Weighted clusters for a Kitaev–Heisenberg–Γ-type model on the simplex-decorated hyperoctagon lattice, K = (1, 1), J = 0.5, Γ = 0.5

Spins 1/2 with Pauli matrices σ = (X, Y, Z) sit on the infinite hyperoctagon lattice with every site replaced by a fully connected group of sites, one for each of its bonds. Its 3D cell has twelve sites (A1 to A12), and A12(0,0,−1) is A12 shifted by (0,0,−1) cells. Each cell's 18 bonds form two symmetry classes:
class 1, K₁ = 1: x-bonds A1–A9, A2–A5, A6–A7, A8–A10; y-bonds A1–A11, A2–A3, A4–A7, A10–A12; z-bonds A3–A5, A4–A6, A8–A12, A9–A11 (making triangles)
class 2, K₂ = 1: x-bonds A3–A4, A11–A12(0,0,−1); y-bonds A5–A8, A6–A9(0,−1,0); z-bonds A1–A2, A7–A10(1,0,0) (making dimers)
H = Σ K σᵞᵢσᵞⱼ + J Σ σᵢ·σⱼ + Γ Σ (σᵅᵢσᵝⱼ + σᵝᵢσᵅⱼ) counts each bond once, with J = 0.5 and Γ = 0.5. Here γ is the bond's own axis, and α and β are the other two. Bound the ground-state energy per site, e.

Bounds are rounded outwards (lower ones down, upper ones up). Unless stated otherwise, gaps and percentages come from the printed numbers.

Let k₁, k₂ be the means of ⟨σᵞσᵞ⟩ over each class, c₁, c₂ those of ⟨σ·σ⟩ over each class and g₁, g₂ those of ⟨σᵅσᵝ + σᵝσᵅ⟩ over each class. Then e = k₁ + 0.5 k₂ + 0.5 c₁ + 0.25 c₂ + 0.5 g₁ + 0.25 g₂. A symmetry that permutes the bonds' axes permutes X, Y and Z with them, by a rotation that includes time reversal if the permutation is odd. One bond is diagonal in Bell states, with levels −2.5, −0.5, 0.5, 2.5. Term by term, e ≥ −(3/2) × 2.5 = −3.7500.

Any state bounds e from above. These repeat a unit along the given cell vectors, perhaps with commuting or disjoint gates on top, so that interval arithmetic can evaluate them on the infinite lattice.
optimized unit | repeated by | e ≤
24 unentangled spins | (1,1,0) (1,0,1) (0,1,1) | −1.1032
twelve spins with 18 commuting gates exp(−iθSᶻSᶻ), one a bond, in local axes | (1,0,0) (0,1,0) (0,0,1) | −1.4494
one 12-site cluster | (1,0,0) (0,1,0) (0,0,1) | −1.4941
two 12-site clusters joined by six 4-site gates | (1,1,0) (1,0,1) (0,1,1) | −1.5824

For Anderson's cluster bound, spread one cell's total couplings, 12 for k₁, 6 for k₂, 6 for c₁, 3 for c₂, 6 for g₁ and 3 for g₂, over the matching terms in a cluster, to make an operator W. Averaged over its symmetry copies, ⟨W⟩ = 12e in the ground state, so e ≥ λ/12 for its lowest eigenvalue λ. The weights can be tuned, and other terms added with weights that cancel over equivalent places, since neither changes that average. These are five of 25 clusters tried with tuned weights, each the best trade-off of bound and simplicity in its size range, except II, picked as a weaker contrast:
I, A1 with two of its three neighbours and two further sites: A1, A9, A11, A6(0,1,0), A12(0,0,−1)
II, a class-2 bond with its four neighbours: A3, A4, A2, A5, A6, A7
III, a class-2 bond with its four neighbours and one further site: A3, A4, A2, A5, A6, A7, A1
IV, a class-2 bond with its four neighbours and two further sites: A3, A4, A2, A5, A6, A7, A1, A9(0,−1,0)
V, a class-2 bond with its four neighbours and four further sites: A3, A4, A2, A5, A6, A7, A1, A8, A9(0,−1,0), A10(1,0,0)

The table has certified lower bounds on e, with the number of free weights in brackets. The gap is from a row's best bound to the best trial state's energy, relative to that energy's magnitude, 1.5824.
cluster | sites | bonds by class | equal weights | tuned weights | added pair terms | added four-site terms | gap | seconds
I | 5 | 3+2 | −1.8440 | −1.8075 (3) | −1.8006 (25) | −1.8006 (64) | 14% | 0.5
II | 6 | 6+1 | −2.1434 | −1.8381 (3) | −1.7989 (11) | none free | 14% | 0.3
III | 7 | 6+2 | −1.9178 | −1.7594 (18) | −1.7119 (146) | not run | 8.2% | 5
IV | 8 | 6+3 | −1.8617 | −1.7345 (9) | −1.7084 (77) | not run | 8.0% | 5
V | 10 | 6+5 | −1.7657 | −1.7185 (6) | −1.6957 (49) | not run | 7.2% | 13
On V, tuned weights close 26% of the gap from −1.7657 and added pair terms 12%.

Number the sites of V from 1 to 10. Each row's terms share its weight evenly.
for | terms | equal weight | mean in a ground state of that W | tuned weight
k₁ | 1–3, 1–4, 2–5, 2–6 | 8 | −0.413 | 9.7
k₁ | 3–4, 5–6 | 4 | −0.328 | 2.3
k₂ | 1–2 | 1.2 | −0.573 | 3.2
k₂ | 3–7, 4–8, 5–9, 6–10 | 4.8 | −0.778 | 2.8
c₁ | 1–3, 1–4, 2–5, 2–6 | 4 | −0.827 | 4.4
c₁ | 3–4, 5–6 | 2 | −0.509 | 1.6
c₂ | 1–2 | 0.6 | −1.908 | 2.2
c₂ | 3–7, 4–8, 5–9, 6–10 | 2.4 | −2.447 | 0.8
g₁ | 1–3, 1–4, 2–5, 2–6 | 4 | −0.129 | 4.6
g₁ | 3–4, 5–6 | 2 | −0.149 | 1.4
g₂ | 1–2 | 0.6 | 0.006 | 1.1
g₂ | 3–7, 4–8, 5–9, 6–10 | 2.4 | 0.003 | 1.9
Equal weights let c₁ be −0.827 on 1–3 but −0.509 on the equivalent 3–4. Tuning gives these two terms the weights 1.1 and 0.80, and both means become −0.692 in a mixture of the tuned W's lowest states. With these rounded weights, interval Cholesky factorization proves W ≥ −20.6222, so e ≥ −1.7186. The table's −1.7185 comes from a separate certificate, with the weights tuned to seven decimals.

That optimum still tells apart operators that the lattice makes equivalent. Added terms equalize the sets (a), (b) and (c) in turn, each the best of up to four tried, using five of the 43 further free weights.
set | added terms | mean just before its turn | weight
(a) | X₁X₉, X₁X₁₀, X₂X₈, X₂X₇ | −0.088 | 0.3
(a) | Y₁Y₉, Y₂Y₈, Z₁Z₁₀, Z₂Z₇ | −0.113 | 0.4
(a) | Y₇Y₈, Y₉Y₁₀, Z₇Z₈, Z₉Z₁₀ | −0.181 | −0.7
(b) | Y₁Y₁₀, Y₂Y₇, Z₁Z₉, Z₂Z₈ | −0.263 | 0.4
(b) | X₇X₈, X₉X₁₀ | −0.363 | −0.4
(c) | Y₁Z₅, Y₂Z₄, Z₂Y₃, Z₁Y₆ | 0.003 | 0.3
(c) | Y₁X₇, Z₁X₈, Z₂X₉, Y₂X₁₀ | 0.017 | 0
(c) | X₃Z₈, X₄Y₇, X₅Y₁₀, X₆Z₉ | −0.059 | −0.3
The twelve earlier weights are now 9.8, 2.2, 3.3, 2.7, 4, 2, 2, 1, 4.6, 1.4, 1.5, 1.5. With this rounding, W ≥ −20.5634, so e ≥ −1.7137, a gain of 0.0049. With unrounded weights, the three steps bring 58%, 29% and 12% of the gain (99% in all, owing to rounding). The table's −1.6957 comes from a separate certificate, with all 49 free weights tuned to seven decimals.

The best lower bound is the table's entry for V with added pair terms, whose certificate isn't printed. So −1.6957 ≤ e ≤ −1.5824, which is 0.4792 to 0.5925 below the unentangled state's −1.1032. Diagonalizing 12 sites with periods (1,0,0) (0,1,0) (0,0,1) gives an uncertified −1.6687.
uncertified mean | optimum of cluster V | best trial state | difference × coefficient in e
k₁ | −0.3655 | −0.3306 | 0.0349
k₂ | −0.7138 | −0.6711 | 0.0214
c₁ | −0.6646 | −0.6161 | 0.0243
c₂ | −2.2744 | −2.1008 | 0.0434
g₁ | −0.1419 | −0.1148 | 0.0136
g₂ | −0.0053 | −0.1026 | −0.0243
The last column adds up to 0.1133, which is cluster V's gap.

Retuning cluster IV, without added terms, at other values of Γ gives these bounds, beside some of its uncertified means:
Γ | e ≥ | g₁ | g₂
−0.1 | −1.6896 | 0.05 | −0.01
0.1 | −1.6893 | −0.05 | 0.01
0.3 | −1.7053 | −0.12 | 0.02
0.7 | −1.7747 | −0.23 | 0.01
0.9 | −1.8245 | −0.26 | −0.02
1.3 | −1.9570 | −0.32 | −0.22
Used as a trial state at another Γ, the original ground state has energy e + (g₁ + 0.5 g₂)(Γ − 0.5), which can't be below that row's bound. Since e ≤ −1.5824, Γ = 1.3 gives g₁ + 0.5 g₂ ≥ (−1.9570 + 1.5824)/0.8 ≥ −0.469 and Γ = −0.1 gives g₁ + 0.5 g₂ ≤ (−1.6896 + 1.5824)/(−0.6) ≤ 0.179.